Where the heavier nuclei go in HeH₄⁵⁺ as a piece of the face-centred cubic lattice

Sites 1–5 are fixed at (0,1,1), (1,1,0), (2,0,2), (2,1,1) and (3,2,1), in units of 1.4/√2. Arrangement I has He on 1; II has He on 2; III has He on 3; IV has He on 4; V has He on 5. The other sites hold protons. An electron in ℝ³ has H = −½Δ − Σ Zᵢ/rᵢ in atomic units, Zᵢ being the 5 charges and rᵢ its distances to them. How do I, II, III, IV and V rank by the ground energy E, and by E + U with the nuclear repulsion U?

Bounds are rounded outwards (lower ones down, upper ones up). Differences and the percentage come from the printed bounds.

First, each one's point group, its repulsion, and the upper bound from an atomic orbital exp(−Zᵢrᵢ) on the best site:
I (C₁): U = 5/1.4 + 2/√3.92 + 5/√5.88 + 2/√9.8 is in [7.28242, 7.28243]. Site 1 feels the potential 1/1.4 + 1/1.98 + 1/2.42 + 1/3.13 ≈ 1.95, and gives E ≤ −3.94.
II (C₁): U = 6/1.4 + 1/√3.92 + 6/√5.88 + 1/√9.8 is in [7.58458, 7.58459]. Site 2 feels the potential 2/1.4 + 2/2.42 ≈ 2.26, and gives E ≤ −4.23.
III (C₁): U = 5/1.4 + 1/√3.92 + 7/√5.88 + 1/√9.8 is in [7.28269, 7.28270]. Site 3 feels the potential 1/1.4 + 3/2.42 ≈ 1.95, and gives E ≤ −3.94.
IV (C₁): U = 7/1.4 + 2/√3.92 + 4/√5.88 + 1/√9.8 is in [7.97916, 7.97917]. Site 4 feels the potential 3/1.4 + 1/1.98 ≈ 2.65, and gives E ≤ −4.61.
V (C₁): U = 5/1.4 + 1/√3.92 + 6/√5.88 + 2/√9.8 is in [7.18973, 7.18974]. Site 5 feels the potential 1/1.4 + 2/2.42 + 1/3.13 ≈ 1.86, and gives E ≤ −3.84.

By Lieb's monotonicity theorem, E can't fall if none of the 10 distances shrinks. No matching of equal nuclei does that for any two of I, II, III, IV and V.

Write E = −k²/2. Relative to −½Δ + k²/2, each k/rᵢ has the eigenvalue 1/n on the nth shell of Sturmians (hydrogen orbitals with exponent k) about its site. Raising these to 1/(N+1) past shell N can only strengthen the attraction, and dropping them only weaken it, so finite matrices enclose E (Birman–Schwinger). The table has these enclosures, and how many of the 10 pairs they order.
N | I | II | III | IV | V | by E | by E+U | time
2 | [−5.61, −2.83] | [−5.65, −3.02] | [−5.60, −2.80] | [−5.69, −3.19] | [−5.60, −2.75] | 0 | 0 | 70 ms
4 | [−4.38, −3.75] | [−4.58, −4.03] | [−4.36, −3.81] | [−4.80, −4.38] | [−4.33, −3.72] | 2 | 0 | 0.2 s
6 | [−4.19, −3.98] | [−4.44, −4.26] | [−4.20, −4.02] | [−4.71, −4.58] | [−4.13, −3.92] | 7 | 1 | 0.5 s
9 | [−4.130, −4.062] | [−4.390, −4.332] | [−4.144, −4.083] | [−4.672, −4.629] | [−4.066, −3.997] | 8 | 5 | 5.3 s

N = 9 leaves open I/III, I/V in E, and I/II, I/III, I/V, II/III, III/V in E + U. The ground state is invariant under its point group, and the same shells give a floor ρ under the second invariant level. So an invariant Gaussian trial function with variance σ² has Temple's E ≥ ⟨H⟩ − σ²/(ρ − ⟨H⟩).
I: 565 functions (10 s) give E ≤ ⟨H⟩ ≤ −4.102949 and σ² ≤ 0.000102; with ρ = −3.35, E(I) ≥ −4.102949 − 0.000102/0.752949 ≥ −4.10309.
II: 565 functions (10 s) give E ≤ ⟨H⟩ ≤ −4.367179 and σ² ≤ 0.000129; with ρ = −3.27, E(II) ≥ −4.367179 − 0.000129/1.097179 ≥ −4.36730.
III: 565 functions (10 s) give E ≤ ⟨H⟩ ≤ −4.118960 and σ² ≤ 9.57×10⁻⁵; with ρ = −3.32, E(III) ≥ −4.118960 − 9.57×10⁻⁵/0.79896 ≥ −4.11908.
V: 565 functions (10 s) give E ≤ ⟨H⟩ ≤ −4.038259 and σ² ≤ 9.85×10⁻⁵; with ρ = −3.34, E(V) ≥ −4.038259 − 9.85×10⁻⁵/0.698259 ≥ −4.03841.

With the best bounds above, the differences in E are II − IV in [0.261, 0.305], III − II in [0.24809, 0.24834], I − III in [0.01587, 0.01614] and V − I in [0.06453, 0.06484]. So IV < II < III < I < V. The widest enclosure is 7.3% of the least difference between IV and V, 0.59059. The differences in E + U are III − V in [0.01212, 0.01242], I − III in [0.01559, 0.01588], II − I in [0.03779, 0.03809] and IV − II in [0.089, 0.133]. So V < III < I < II < IV.